Ground-state positivity for the transverse-field Ising model on a triangle with three tails

Each site has a spin ½ with Pauli matrices X, Y, Z, and a string is a product of these. Without a trial state, bound ⟨O⟩ from below in every ground state, for
  (a) H = −Z₁Z₂ − Z₁Z₃ − Z₁Z₄ − Z₂Z₃ − Z₂Z₅ − Z₃Z₆ − X₁ − X₂ − X₃ − X₄ − X₅ − X₆
    O = Z₁Z₄
  (b) H = −3Z₁Z₂ − 3Z₁Z₃ − 3Z₁Z₄ − 3Z₂Z₃ − 3Z₂Z₅ − 3Z₃Z₆ − X₁ − X₂ − X₃ − X₄ − X₅ − X₆
    O = X₅

Lower bounds are rounded down. Percentages come from the rounded numbers as printed.

(a) No operator A can lower a ground state's energy E₀, so ⟨A†[H, A]⟩ = ⟨A†(H − E₀)A⟩ ≥ 0. Write Re for the Hermitian part. Squares have nonnegative means in any state. A commutator with H has mean 0 in any eigenstate. Take
  A₁ = 9X₄ + 4iZ₁Y₄
    [H, A₁] = −18iZ₁Y₄ − 8X₄ − 8Y₁Y₄ + 8Z₁Z₄
    Re(A₁†[H, A₁]) = −144 + 194Z₁Z₄ + 32X₁ + 32X₄
  A₂ = 11 − 6X₁ − 5X₄ − 5iY₁Z₄
    A₂†A₂ = 207 − 132X₁ − 110X₄ + 60X₁X₄ − 60Z₁Z₄ + 50Y₁Y₄
  i[H, Z₁Y₄]/2 = −X₄ − Y₁Y₄ + Z₁Z₄, whose mean is 0
Let W = 5Re(A₁†[H, A₁]) + A₂†A₂ + 50(i[H, Z₁Y₄]/2), and compare it with O term by term:
operator | coefficient in W | in 960·O
Z₁Z₄ | 5·194 − 60 + 50 = 960 | 960
X₁ | 5·32 − 132 = 28 | 0
X₄ | 5·32 − 110 + 50·(−1) = 0 | 0
X₁X₄ | 60 | 0
Y₁Y₄ | 50 + 50·(−1) = 0 | 0
1 | 5·(−144) + 207 = −513 | 0
So 960·O = W + 513 − 28X₁ − 60X₁X₄. As ⟨W⟩ ≥ 0 and no string's mean exceeds 1 in size, ⟨O⟩ ≥ (513 − 28 − 60)/960 = 85/192 ≥ 0.4427.

Numerically (uncertified) the mean is 0.591, of which the bound proves 75%.

(b) Take
  A₁ = Y₅ + 3iZ₅
    [H, A₁] = 6iZ₂X₅ − 2iZ₅ − 6Y₅
    Re(A₁†[H, A₁]) = −12 + 6Z₂Z₅ + 20X₅
Let W = Re(A₁†[H, A₁]):
operator | in W | in 20·O
X₅ | 20 | 20
Z₂Z₅ | 6 | 0
1 | −12 | 0
So 20·O = W + 12 − 6Z₂Z₅. Thus ⟨O⟩ ≥ (12 − 6)/20 = 3/10 = 0.3.

Numerically the mean is 0.321, of which the bound proves 93%.